Classical Heisenberg spins on the cubic lattice of linked octahedra, with J₁, J₂ and J₃

The infinite cubic lattice of linked octahedra consists of the integer points (x, y, z) with exactly two coordinates divisible by 3, with metric R² = x² + y² + z². Each site has a classical unit vector S in three dimensions, and H = Σ J Sᵢ·Sⱼ, counting each pair once, with couplings labelled by symmetry class.

class | R² | example | pairs per site
1 | 1 | (1,0,0) to (2,0,0) | 1/2
2 | 2 | (1,0,0) to (0,1,0) | 2
3 | 4 | (−1,0,0) to (1,0,0) | 1/2

Bound the ground-state energy per site, E₀, for (J₁, J₂, J₃) = (8, 2, 3), (3, 1, −1), (6, 5, 5) and (20, 10, 3).

The Luttinger–Tisza method relaxes |S| = 1 on every site to ⟨|S|²⟩ = 1 on average. The energy is then a quadratic form in Fourier modes, so E₀ ≥ min λ(k), where λ is the lowest eigenvalue of Λ = ½ Σ J e^(ik·r), summed over the separations r from one sublattice to another. Here k·r = ux + vy + wz, and the sublattices are those of (0,0,1), (0,1,0), (1,0,0), (0,0,2), (0,2,0) and (2,0,0). The nonzero upper entries are
Λ₁₂ = (1/2)J₂ e^(i(v−w))
Λ₁₃ = (1/2)J₂ e^(i(u−w))
Λ₁₄ = (1/2)J₁ e^(iw) + (1/2)J₃ e^(−2iw)
Λ₁₅ = Λ₂₄ = (1/2)J₂ e^(i(−v−w))
Λ₁₆ = Λ₃₄ = (1/2)J₂ e^(i(−u−w))
Λ₂₃ = (1/2)J₂ e^(i(u−v))
Λ₂₅ = (1/2)J₁ e^(iv) + (1/2)J₃ e^(−2iv)
Λ₂₆ = Λ₃₅ = (1/2)J₂ e^(i(−u−v))
Λ₃₆ = (1/2)J₁ e^(iu) + (1/2)J₃ e^(−2iu)
Λ₄₅ = (1/2)J₂ e^(i(−v+w))
Λ₄₆ = (1/2)J₂ e^(i(−u+w))
Λ₅₆ = (1/2)J₂ e^(i(−u+v))

Symmetric points of the zone, with some exact eigenvalues, are:
k₁ = (0°, 0°, 0°): (−J₁ − J₃)/2 (×3), (J₁ − 2J₂ + J₃)/2 (×2), (J₁ + 4J₂ + J₃)/2
k₂ = (60°, 0°, 0°): (−J₁ − J₃)/2 (×2), (J₁ − J₃)/2, (J₁ − 2J₂ + J₃)/2, and two more
k₃ = (60°, 60°, 0°): (−J₁ − J₃)/2, (J₃ − J₁ − 2J₂)/2, (J₁ − J₃)/2 (×2), and two more
k₄ = (60°, 60°, 60°): (J₃ − J₁ − 2J₂)/2 (×2), (J₁ − J₃)/2 (×3), (4J₂ + J₃ − J₁)/2

For (8, 2, 3), in terms of each class's mean C = ⟨Sᵢ·Sⱼ⟩, the energy per site is E = 4C₁ + 4C₂ + (3/2)C₃ ≥ −19/2. A squared sum of the spins a, b, c, … of a cluster is never negative, and averaging it over the cluster's symmetry images constrains these means. Brackets give the classes of its pairs.
On the regular octahedron a (0,0,−1), b (0,−1,0), c (−1,0,0), d (1,0,0), e (0,1,0), f (0,0,1) [ab, ac, ad, ae, bc, bd, bf, ce, cf, de, df, ef in class 2; af, be, cd in 3], ⟨|a + b + c + d + e + f|²⟩ = 6 + 24C₂ + 6C₃, so L₁ = 1 + 4C₂ + C₃ ≥ 0. So E + 11/2 = L₁ + 4(1 + C₁) + (1/2)(1 + C₃) ≥ 0.
In floating point, λ = −11/2, −11/2, −11/2, −9/2 at the symmetric points. The least found is −11/2, at k₁, k₂ and k₃.
Collinear spins at azimuth k·r + φ on the site at r (one φ for each sublattice), with k = (0°, 0°, 0°), φ = (0°, 180°, 180°, 180°, 0°, 0°), all at polar angle 90° (as whenever none is given), have C = (−1, 0, −1) and E = −11/2. So E₀ = −11/2. Relative to the size of the upper bound, the gaps were 73% (bonds) and 0 (squares). The lower bound used only ⟨|S|²⟩ = 1, so it holds for every mode. The uniform mode has eigenvalue 19/2, so at magnetization M, E ≥ −11/2 + 15M², and a field h ≥ 30, which adds −hM, saturates the spins.

For (3, 1, −1), E = (3/2)C₁ + 2C₂ − (1/2)C₃ ≥ −4. Better, E + 3 = (1/2)L₁ + (3/2)(1 + C₁) + (1 − C₃) ≥ 0.
Here λ = −1, −2.4495, −3, −3 at the symmetric points. The least found is −3, at k₃ and k₄.
Coplanar spins with k = (60°, 60°, −60°), φ = (0°, 0°, 120°, −120°, 120°, −120°) have C = (−1, −1/2, 1) and E = −3. So E₀ = −3. The gaps were 33% (bonds) and 0 (squares).

For (6, 5, 5), E = 3C₁ + 10C₂ + (5/2)C₃ ≥ −31/2. Better, E + 11/2 = (5/2)L₁ + 3(1 + C₁) ≥ 0.
Here λ = −11/2, −11/2, −11/2, −11/2 at the symmetric points. The least found is −11/2, at every k sampled.
Collinear spins with k = (0°, 0°, 0°), φ = (0°, 180°, 180°, 180°, 0°, 0°) have C = (−1, 0, −1) and E = −11/2. So E₀ = −11/2. The gaps were 182% (bonds) and 0 (squares).

For (20, 10, 3), E = 10C₁ + 20C₂ + (3/2)C₃ ≥ −63/2. Better, E + 37/2 = 5L₁ + 10(1 + C₁) + (7/2)(1 − C₃) ≥ 0.
Here λ = −23/2, −14.1155, −37/2, −37/2 at the symmetric points. The least found is −37/2, at k₃ and k₄.
Coplanar spins with k = (60°, 60°, 60°), φ = (0°, −120°, 120°, 120°, 0°, −120°) have C = (−1, −1/2, 1) and E = −37/2. So E₀ = −37/2. The gaps were 70% (bonds) and 0 (squares).